Gap at charge neutrality of a Dirac cone in a hexagonal superlattice with plane group p3

In the infinite plane, H = σ·p + U + mσz with p = −i∇ and

U = −0.1 C₁ + 0.1 C₂
m = 0.1 + 0.1 C₃
C₁ = sin x − sin y − sin(x − y)
C₂ = cos(2x − y) + cos(x − 2y) + cos(x + y)
C₃ = sin(2x − y) − sin(x − 2y) − sin(x + y)

The coordinates are the phases of the reciprocal basis vectors b₁ and b₂, the second anticlockwise of the first, and energies are in units of ħ|b₁| times the cone's velocity. Reciprocal vectors G = (h, j) have integer entries, and |G|² = h² + hj + j². Number the bands in order as …, −1, 1, …, continuing from the bare cones. Bound Δ = min E₁(k) − max E₋₁(k).

Bounds, including those on ‖W‖ and |k| below, are rounded outwards (lower ones down, upper ones up). Percentages and bounds on Δ come from the printed numbers.

Subdivision bounds the two entries of W = U + mσz: −0.33 ≤ 0.1 − 0.1 C₁ + 0.1 C₂ + 0.1 C₃ ≤ 0.66 and −0.53 ≤ −0.1 − 0.1 C₁ + 0.1 C₂ − 0.1 C₃ ≤ 0.46. So ‖W‖ ≤ 0.66.

H has no lowest level, so a truncated matrix A gives no bound by itself. In the window |E| < 0.63, and for |k| ≤ 0.578, an omitted wave keeps a margin d = |G| − 0.578 − 0.66 − 0.63. If every d is positive, the omitted block of H − E has an inverse between ±1/d, even while W is being switched on. So by the Schur complement, with N states kept, bands −1 and 1 lie between levels N/2 and N/2 + 1 of A − R and the same levels of A + R, where R = Σ W|p⟩⟨p|W/d over the omitted states. A bound counts only if it falls inside the window. Where a coarse search puts the edges:

states | least d | E₋₁ at Γ, in A | certified | E₁ at Γ, in A | certified
14 | (√3 − 0.578) − 1.29 ≈ −0.14 | −0.0977 | no bound | 0.0964 | no bound
38 | (√7 − 0.578) − 1.29 ≈ 0.78 | −0.09366 | [−0.09406, −0.09325] | 0.09634 | [0.09600, 0.09668]
86 | (√13 − 0.578) − 1.29 ≈ 1.74 | −0.09361 | [−0.09362, −0.09361] | 0.09635 | [0.09634, 0.09635]

In A, E₋₁ is too low with 14 or 38 states. The lattice's symmetries, with the spin turned to match, leave 1/3 of the zone, a polygon with corners Γ = (0, 0), M′ = (1/2, −1/2), M = (0, 1/2), K′ = (2/3, −1/3) and K = (1/3, 1/3).

k | bare cones | E₋₁ | E₁
Γ | 0, 0 | [−0.094, −0.093] | [0.096, 0.097]
M′ | −0.50, 0.50 | [−0.480, −0.479] | [0.486, 0.487]
K | −0.58, 0.58 | [−0.535, −0.534] | [0.540, 0.541]
K′ | −0.58, 0.58 | [−0.516, −0.515] | [0.527, 0.528]

A is affine in k. On a triangle, the top Ritz value of A + R in the centre's states up to band −1 is convex, and so greatest at a corner. Six triangles give E₋₁ ≤ −0.031:

corners | top Ritz value there
Γ, M, (1/6, 1/6) | −0.031, −0.466, −0.279
Γ, (1/3, −1/6), K | −0.031, −0.230, −0.479
Γ, M′, (1/3, −1/6) | −0.031, −0.466, −0.279
(1/6, 1/6), M, K | −0.287, −0.457, −0.517
(1/3, −1/6), M′, K′ | −0.287, −0.456, −0.500
(1/3, −1/6), K′, K | −0.269, −0.471, −0.431

For E₁, add to A − R a large multiple of the projector on the centre's states up to band −1. By its rank, the least eigenvalue is still at most the level that bounds E₁. That is concave, and so least at a corner. Six triangles give E₁ ≥ 0.034:

corners | least eigenvalue there
Γ, M, (1/6, 1/6) | 0.034, 0.472, 0.282
Γ, (1/3, −1/6), K | 0.034, 0.232, 0.485
Γ, M′, (1/3, −1/6) | 0.034, 0.471, 0.282
(1/6, 1/6), M, K | 0.290, 0.462, 0.524
(1/3, −1/6), M′, K′ | 0.290, 0.462, 0.512
(1/3, −1/6), K′, K | 0.272, 0.482, 0.437

Conversely, E₋₁ ≥ −0.0936130 at Γ and E₁ ≤ 0.0963464 there too, so Δ ≤ 0.1899594. The slack is the distance to that, as a share of its size. Now bisect the worst cell repeatedly, each half keeping its parent's bound if that is better.

triangles | max E₋₁ ≤ | min E₁ ≥ | Δ ≥ | slack | time
6 + 6 | −0.031 | 0.034 | 0.065 | 66% | 0.2 s
24 + 24 | −0.0889 | 0.0916 | 0.1805 | 5.0% | 0.7 s
100 + 100 | −0.0936103 | 0.0963442 | 0.1899545 | 0.0026% | 3.3 s

So 0.1899545 ≤ Δ ≤ 0.1899594. Discarding the cells whose bounds rule them out puts the maximum within 0.0023 of Γ and the minimum within 0.0023 of Γ, up to symmetry.